The dipole polarizability of a Coulomb tail with a modified core, in three dimensions

One particle moves in the 3D continuum with H = −½∇² + V and V = 1/r − 3/(r + 1/2). The positive function ψ = (1 + 2r) exp(−r) solves Hψ = Eψ with E = −1/2, and so is the ground state. For W = r cos θ, bound α = 2⟨Wψ|(H − E)⁻¹|Wψ⟩/⟨ψ|ψ⟩ from both sides, using only averages in ψ. Bounds are rounded outwards. Widths are taken from the printed bounds; other table entries, intermediate steps and diagnostics use unrounded values.

As an exception, percentages come from the printed numbers.

The density ψ² has ⟨r⟩ = 87/38, ⟨r²⟩ = 123/19, ⟨r³⟩ = 825/38 and ⟨r⁴⟩ = 3195/38. With u = rψ′/ψ, ⟨u²⟩ = 63/19, ⟨u²r⟩ = 465/38 and ⟨u²r²⟩ = 1935/38, and by parts ⟨2urᵏ⟩ = −(k + 3)⟨rᵏ⟩. The angular factor Y = cos θ has mean square 1/3, and −r²∇²Y = 2Y.

For a trial response Fψ, the energy above E is ½⟨|∇F|²⟩, so Hylleraas's principle reads α ≥ ⟨4FW − |∇F|²⟩. With F = f(r)Y this is (1/3)⟨4fr − f′² − 2f²/r²⟩. The best multiple of r gives Kirkwood's α ≥ (1/3)×(246/19)²/3 = 6724/361 ≈ 18.62. Adding r² gives the matrix [3, 174/19; 174/19, 738/19] and source v = (246/19, 825/19), so f = 2111r/655 + 469r²/1310 and α ≥ (1/3)×(1425537/24890) = 475179/24890 ≈ 19.091.

From above, take any flow J that carries the induced charge, −∇·(ψ²J) = 2ψ²W. Then ⟨4FW − |∇F|²⟩ = ⟨|J|² − |J − ∇F|²⟩, so α ≤ ⟨|J|²⟩ (Thomson's principle), with no need for a gap. For J = aY r̂ + br∇Y, any a(r) fixes 2b = 2r² + ra′ + (2 + 2u)a, and α ≤ (1/3)⟨a² + 2b²⟩. A purely angular flow gives α ≤ (2/3)⟨r⁴⟩ = 1065/19 ≈ 56.06. For a = c, the bound is (1/6)[6390/19 − 2×(738/19)c + Bc²], with B = 4×(63/19) − 6 = 138/19. At c = 123/23 it is α ≤ 9366/437 ≈ 21.44. Two terms have B = [138/19, 408/19; 408/19, 1533/19] and the source 3v, so a = 2251/835 + 749r/835 and α ≤ 31941/1670 ≈ 19.127.

With n terms on each side (powers 1, 2, 3, 4, … in f, and one lower in a):
n | ms | α ≥ | α ≤ | width/α
1 | 1 | 18.6 | 21.5 | 15%
2 | 3 | 19.091 | 19.127 | 0.19%
3 | 4 | 19.106 | 19.118 | 0.063%
4 | 7 | 19.1103 | 19.1151 | 0.025%
6 | 20 | 19.11228 | 19.11328 | 0.0052%
8 | 29 | 19.11259 | 19.11288 | 0.0015%
12 | 97 | 19.112683 | 19.112716 | 0.00017%

Before rounding, the width is exactly ⟨|J − ∇F|²⟩. The flow accounts for 82% of it at n = 1 and 40% at n = 2. Kirkwood's value, 6724/361, is 2.5% too low. Read backwards with the last row, Unsöld's α ≤ 2⟨W²⟩/Δ limits the gap Δ from E to this channel's spectrum to at most 0.2259. The continuum is 1/2 above E, so the channel holds a bound state.